A two-dimensional acceptor with heavy–light hole mixing

In effective atomic units H = ½p² + 0.3[(p_x² − p_y²)σ_x + 2p_xp_yσ_y] − 1/r, with Pauli matrices σ for the two hole subbands. Enclose E, the second level with F_z = L_z + σ_z = 1, in the 2D continuum.

Bounds are rounded outwards (lower ones down, upper ones up), and each ε up to which W ≥ 0 is proved is rounded down. Gaps and percentages come from the printed numbers.

The bands' inverse masses are 0.4 and 1.6. The kinetic energy is ½p·Gp for a 4×4 matrix G, whose symmetric choice has eigenvalues −0.2, 1 (×2) and 2.2. The momenta commute, so 0.6iε_abσ_z can be added to G_ab for free, which makes them 0.4 (×3) and 2.8.

The kinetic energy is at least 0.2p², and the sector's second Coulomb level has n = 3/2, so E ≥ −1/(2·0.4·1.5²) ≥ −0.5556.

To prove E ≥ ε, show that H − ε has at most one negative eigenvalue. For a share t of the kinetic energy, write H − ε = [t(p² + λ²)/2 − 1/r] + W. The bracket is diagonal in the Sturmians, which are Coulomb functions with the common exponent λ and ⟨1/r⟩ = 1. Its entries are tλn − 1, with n = radial nodes + |m| + ½, so only the first few are negative. W is a sum of squares ‖Xψ‖². Projecting each Xψ on a few Sturmians can only lower it, and leaves a finite matrix (Bazley–Fox).

Take t = 0.39, λ = 1.45 and ε = −0.41, so that W = ½p·(G − 0.39)p + 0.0000125. Drop the last term, which is positive. Let c₁ to c₁₀ be ψ's coefficients on (n, m, spin) = (1/2, 0, ↑), (3/2, 0, ↑), (5/2, 0, ↑), (5/2, 2, ↓), (7/2, 0, ↑), (7/2, 2, ↓), (9/2, 0, ↑), (9/2, 2, ↓), (11/2, 0, ↑), (11/2, 2, ↓). The bracket is nonnegative on all others, and on these it gives
  −0.71725c₁² − 0.15175c₂² + 0.41375c₃² + 0.41375c₄² + 0.97925c₅² + 0.97925c₆² + 1.54475c₇² + 1.54475c₈² + 2.11025c₉² + 2.11025c₁₀².
Projected on n ≤ 9/2, the term in p·(G − t)p adds
  0.2064(c₁ + (6/7)c₂ − (5/14)c₃ − 2.151c₄ − (1/2)c₅ − (15√30/61)c₆ − (9/14)c₇ − 0.9998c₈ − (5/14)c₉ − 0.5091c₁₀)²
  + 0.3791(c₂ + (3/4)c₃ + (15√6/122)c₄ − (7/12)c₅ − 1.571c₆ − (3/4)c₇ − 1.166c₈ − (5/12)c₉ − 0.5939c₁₀)²
  + 0.4975(c₃ + (10√6/61)c₄ + (5/9)c₅ + 0.2993c₆ − c₇ − (30√10/61)c₈ − (5/9)c₉ − 0.7919c₁₀)²
  + 0.03563(c₄ + 0.4228c₆ − 0.06333c₈ − 0.03225c₁₀)²
  + 0.4914(c₅ + (6√30/61)c₆ − c₉ − (6√210/61)c₁₀)²
  + 0.04079(c₆ + 0.4609c₈ − 0.07626c₁₀)²
  + 0.04018(c₈ + (√21/7)c₁₀)²
  + 0.02151(c₁₀)².
The sum has the diagonal −0.511, 0.379, 1.15, 1.52, 1.80, 2.52, 2.34, 3.52, 2.85, 3.65. Eliminating c₁₀ down to c₁ gives the pivots 3.65, 2.54, 3.18, 1.88, 2.31, 1.34, 1.41, 0.652, 0.018, −0.717. With only one negative pivot, E ≥ −0.41.

Now every square is projected on n ≤ N + 1. The upper bound is Rayleigh–Ritz's on n ≤ N, with its own λ, and both are checked in interval arithmetic.
N | functions | λ | t | lower | upper | gap/binding | seconds, given λ
3/2 | 2 | 1.5 | 0.38 | −0.436 | −0.22 | 0.58 | 0.02
5/2 | 4 | 1.4 | 0.39 | −0.421 | −0.282 | 0.38 | 0.02
9/2 | 8 | 1.4 | 0.39 | −0.391 | −0.353 | 0.10 | 0.03
13/2 | 12 | 1.4 | 0.38 | −0.383 | −0.3646 | 0.050 | 0.02
19/2 | 18 | 1.4 | 0.38 | −0.3763 | −0.3686 | 0.021 | 0.03
27/2 | 26 | 1.4 | 0.38 | −0.3734 | −0.36953 | 0.010 | 0.04
39/2 | 38 | 1.4 | 0.37 | −0.3719 | −0.36984 | 0.0056 | 0.03
55/2 | 54 | 1.4 | 0.37 | −0.37095 | −0.36994 | 0.0027 | 0.03
79/2 | 78 | 1.4 | 0.37 | −0.37047 | −0.36997 | 0.0014 | 0.05
111/2 | 110 | 1.4 | 0.37 | −0.37024 | −0.36998 | 7.0e-4 | 0.09
159/2 | 158 | 1.4 | 0.37 | −0.37012 | −0.36998 | 3.8e-4 | 0.1
The binding energy obeys 0.36998 ≤ −E ≤ 0.37012, and relative gaps use its lower end. The earlier lower bounds fall short of the best upper one by 50% (heaviest mass) and 11% (the worked projection).

At N = 159/2 and λ = 1.4, a small t leaves more Sturmians with tλn < 1, and a large t makes W ≥ 0 fail sooner:
t | 1/(tλ) | W ≥ 0 is proved up to ε = | lower
0.04 | 17.9 | −0.0392 | −0.3744
0.09 | 7.94 | −0.0882 | −0.3713
0.2 | 3.57 | −0.1960 | −0.37040
0.37 | 1.93 | −0.3626 | −0.37012
0.38 | 1.88 | −0.3724 | −0.37241

The best Ritz function's moments (uncertified) are ⟨1/r⟩ ≈ 0.740, ⟨r⟩ ≈ 2.11, ⟨p²⟩ ≈ 1.62 and ⟨σ_z⟩ ≈ 0.822. The weights of abs(m) = 0 and 2 are 0.9110 and 0.0890.

Other levels, bounded the same way:
sector | level | lower | upper | level − E ≥ | ≤
F_z = 2 | 1 | −0.34847 | −0.34845 | 0.02151 | 0.02167
F_z = 3 | 1 | −0.13518 | −0.13516 | 0.23480 | 0.23496
F_z = 1 | 1 | −2.88438 | −2.88395 | −2.51440 | −2.51383

Varying a factor on the mixing:
factor | binding at least | at most
0.3 | 0.23165 | 0.23171
0.6 | 0.26323 | 0.26332
0.9 | 0.33186 | 0.33196
1 | 0.36998 | 0.37012